Moment hierarchy for the spin-1 Heisenberg model on a 1/4-depleted triangular lattice, J = (1, 1, 1)

Spins 1 sit on an infinite triangular lattice with 1/4 of its sites removed. Its 2D cell has three sites (A1, A2, B), and B(1,0) is B shifted by (1,0) cells. Each cell's six bonds form three symmetry classes:
class 1, J₁ = 1: A1–B, A1–B(1,0), A2–B, A2–B(1,0) (making one-dimensional strands)
class 2, J₂ = 1: A1–A2(0,−1) (making dimers)
class 3, J₃ = 1: A1–A2 (making dimers)
H = Σ J Sᵢ·Sⱼ counts each bond once, with ħ = 1. Bound the ground-state energy per site, e.

Bounds and proved ranges are rounded outwards (lower ends down, upper ends up). Gaps and percentages come from the printed numbers.

Let c₁, c₂, c₃ be the means of ⟨S·S⟩ over each class. Then e = (4/3)c₁ + (1/3)c₂ + (1/3)c₃. Squares give a first bound. Their four-spin terms cancel by S×S = iS, and an unbonded pair is given its extreme S·S.
Let S be A1's spin, and L₁ the sum over B, B(1,0), L₂ the spin of A2(0,−1) and L₃ the spin of A2. For U = −3.5 S − L₁ − L₂ − 0.9 L₃ + iS×(L₁ + L₂ + 0.9 L₃) and V = 3.5 + S·(L₁ + L₂ + 0.9 L₃),
  0 ≤ U†·U + V² = 36.75 + 18S·L₁ + 18S·L₂ + 16.47 S·L₃ + 3L₁² + 6L₁·L₂ + 5.4 L₁·L₃ + 3L₂² + 5.4 L₂·L₃ + 2.43 L₃².
On average S·L₁ = 2c₁, S·L₂ = c₂, S·L₃ = c₃, L₁² ≤ 6, L₁·L₂ ≤ 2, L₁·L₃ = 2c₁, L₂² = 2, L₂·L₃ ≤ 1 and L₃² = 2, so 46.8 c₁ + 18c₂ + 16.47 c₃ ≥ −83.01.
Let S be B's spin, and L₁ the sum over A1, A1(−1,0), A2, A2(−1,0). For U = −4.7 S − L₁ + iS×L₁ and V = 4.7 + S·L₁,
  0 ≤ U†·U + V² = 66.27 + 25.2 S·L₁ + 3L₁².
On average S·L₁ = 4c₁ and L₁² ≤ 16 + 4c₃, so 100.8 c₁ + 12c₃ ≥ −114.27.
Multiplying by 0.01602 and 0.005789 and adding gives e ≥ −1.99133 + R, with the remainder R = 0.00007 c₁ + 0.04498 c₂ + 0.00002 c₃ (rounded away from zero). Since c₁ ≥ −2, c₂ ≥ −2 and c₃ ≥ −2, R ≥ −0.09014. So e ≥ −2.0815.

Any state bounds e from above. These repeat a unit along the given cell vectors, perhaps with commuting or disjoint gates on top, so that interval arithmetic can evaluate them on the infinite lattice.
optimized unit | repeated by | e ≤
six unentangled spins | (1,0) (0,2) | −1.3333
six spins with 12 commuting gates exp(−iθSᶻSᶻ), one a bond, in local axes | (1,0) (0,2) | −1.6283
one 10-site and two 7-site clusters | (2,2) (2,−2) | −1.5426
two 9-site clusters joined by six 3-site gates | (3,0) (1,2) | −1.6733

The matrix ⟨P†Q⟩ over any list of operators is positive semidefinite in every state. A ground state averaged over symmetries keeps its energy, so entries can be equated under translations and 4 point operations, and many vanish or coincide by spin symmetries and time reversal. Optimizing over the remaining entries, or moments, is a semidefinite program, whose dual certificate is verified in interval arithmetic. Lists are centred on A1 and B, with 1 included, and reach is the sum of an operator's sites' distances from the centre, in bonds. For example, with A1, B, A2(0,−1) as sites 0 to 2, the matrix's real part, summed over components, includes
P \ Q | S₀ | S₁ | S₂ | iS₀×S₁ | iS₀×S₂
S₀ | 2 | c₁ | c₂ | −c₁ | −c₂
S₁ | c₁ | 2 | ⟨S₁·S₂⟩ | c₁ | 0
S₂ | c₂ | ⟨S₁·S₂⟩ | 2 | 0 | c₂
iS₀×S₁ | −c₁ | c₁ | 0 | 4 − c₁ − ⟨(S₀·S₁)²⟩ | 2⟨S₁·S₂⟩ − Re⟨(S₀·S₁)(S₀·S₂)⟩
iS₀×S₂ | −c₂ | 0 | c₂ | 2⟨S₁·S₂⟩ − Re⟨(S₀·S₁)(S₀·S₂)⟩ | 4 − c₂ − ⟨(S₀·S₂)²⟩

rung | operators added (how many at each centre) | moments | e ≥ | relative gap to −1.6733 | uncertified c₁, c₂, c₃ | seconds
1 | Sᵢ to reach 1 (5+5) | 8 | −2.6667 | 59% | −2.00, −2.00, 1.99 | <0.1
2 | Sᵢ to reach 4 (41+39) | 83 | −2.6667 | 59% | −2.00, −2.00, 1.99 | <0.1
3 | Sᵢ·Sⱼ on bonds to reach 6 (40+40) | 210 | −2.6667 | 59% | −2.00, −2.00, 2.00 | <0.1
4 | Sᵢ×Sⱼ on bonds to reach 6 (40+40) | 443 | −1.8049 | 7.9% | −1.07, −1.48, 0.35 | 0.2
5 | rank-2 SᵢSⱼ on bonds to reach 6 (40+40) | 443 | −1.8049 | 7.9% | −1.07, −1.48, 0.35 | 0.3
6 | products of spins two steps apart to reach 3 (54+42) | 1000 | −1.7828 | 6.5% | −1.07, −1.45, 0.38 | 1
7 | three-spin products to reach 2 (24+24) | 1277 | −1.7720 | 5.9% | −1.08, −1.46, 0.45 | 2
8 | Sᵢ to reach 6 (85+83); Sᵢ·Sⱼ on bonds to reach 7 (60+60); Sᵢ×Sⱼ on bonds to reach 10 (106+106); rank-2 SᵢSⱼ on bonds to reach 7 (60+60); products of spins two steps apart to reach 4 (105+120); three-spin products to reach 4 (84+80) | 4457 | −1.7535 | 4.8% | −1.08, −1.45, 0.50 | 44
Rank 2 is the symmetric traceless part of the tensor product, and pairs two steps apart get all three products. Three-spin products live on connected triples, as Sᵢ(Sⱼ·Sₖ) and Sᵢ·(Sⱼ×Sₖ). The levels of a bond require −c₃ ≥ −1, but rungs 1, 2 and 3 have −1.99, −1.99 and −2.00. Rung 4 has −0.35.

Starting from rung 7's −1.7720, each group of operators is either dropped or extended by one shell, and the extensions' gains were used to choose rung 8:
operators | e ≥ if dropped | next reach (how many) | moments | e ≥ if extended
Sᵢ | −1.8320 | 5 (61+61) | 1541 | −1.7693
Sᵢ·Sⱼ on bonds | −1.7873 | 7 (60+60) | 1426 | −1.7715
Sᵢ×Sⱼ on bonds | −1.8332 | 7 (60+60) | 1574 | −1.7672
rank-2 SᵢSⱼ on bonds | −1.7720 | 7 (60+60) | 1723 | −1.7720
products of spins two steps apart | −1.7841 | 4 (105+120) | 1877 | −1.7691
three-spin products | −1.7828 | 3 (60+56) | 1679 | −1.7657
Dropping Sᵢ×Sⱼ on bonds costs most, 0.0612 or 62% of that rung's gap. Of the extensions that were run, that of three-spin products gains most, 0.0063 or 6.4% of that rung's gap.

Rung 8 raises the −2.0815 worked out above to −1.7535, with a separate certificate that isn't printed. So −1.7535 ≤ e ≤ −1.6733, which is 0.3400 to 0.4202 below the unentangled state's −1.3333. Diagonalizing 12 sites with periods (2,0) (0,2) gives an uncertified −1.7914, which the lower bound rules out for the infinite lattice. Minimizing and maximizing a mean under rung 7 and e ≤ −1.6733 bounds it too.
symmetry-averaged mean | rung 8, uncertified | best trial state | proved range
c₁ | −1.078 | −1.091 | −1.226 to −0.776
c₂ | −1.452 | −1.422 | −1.728 to −0.987
c₃ | 0.504 | 0.767 | −0.542 to 0.991 (valid, but the solve stopped short)
S·S on A1–A1(1,0) (2 steps) | 0.682 | not run | −0.200 to 0.986
S·S on A1–B(0,−1) (2 steps) | 0.741 | not run | 0.146 to 0.960
S·S on A1–A2(1,−1) (3 steps) | −0.675 | not run | −1.241 to 0.322
S·S on A1–B(−1,0) (3 steps) | −0.690 | not run | not run
S·S on A1–B(−1,−1) (4 steps) | 0.663 | not run | not run

At other values of J₃, rung 7 and a state with commuting gates, its repeating unit and angles chosen afresh for each row, give these bounds, beside the rung's uncertified means:
J₃ | e ≥ | e ≤ | relative gap | c₁ | c₂ | c₃ | S·S on A1–A1(1,0)
0.25 | −1.9550 | −1.8527 | 5.5% | −1.18 | −1.35 | 0.87 | 0.84
0.5 | −1.8844 | −1.7763 | 6.1% | −1.17 | −1.40 | 0.81 | 0.81
0.75 | −1.8210 | −1.7014 | 7.0% | −1.14 | −1.44 | 0.70 | 0.76
1.25 | −1.7509 | −1.5614 | 12% | −0.97 | −1.40 | 0.04 | 0.53
1.5 | −1.7662 | −1.5517 | 14% | −0.85 | −1.31 | −0.39 | 0.38
2 | −1.8829 | −1.6484 | 14% | −0.65 | −1.14 | −0.96 | 0.20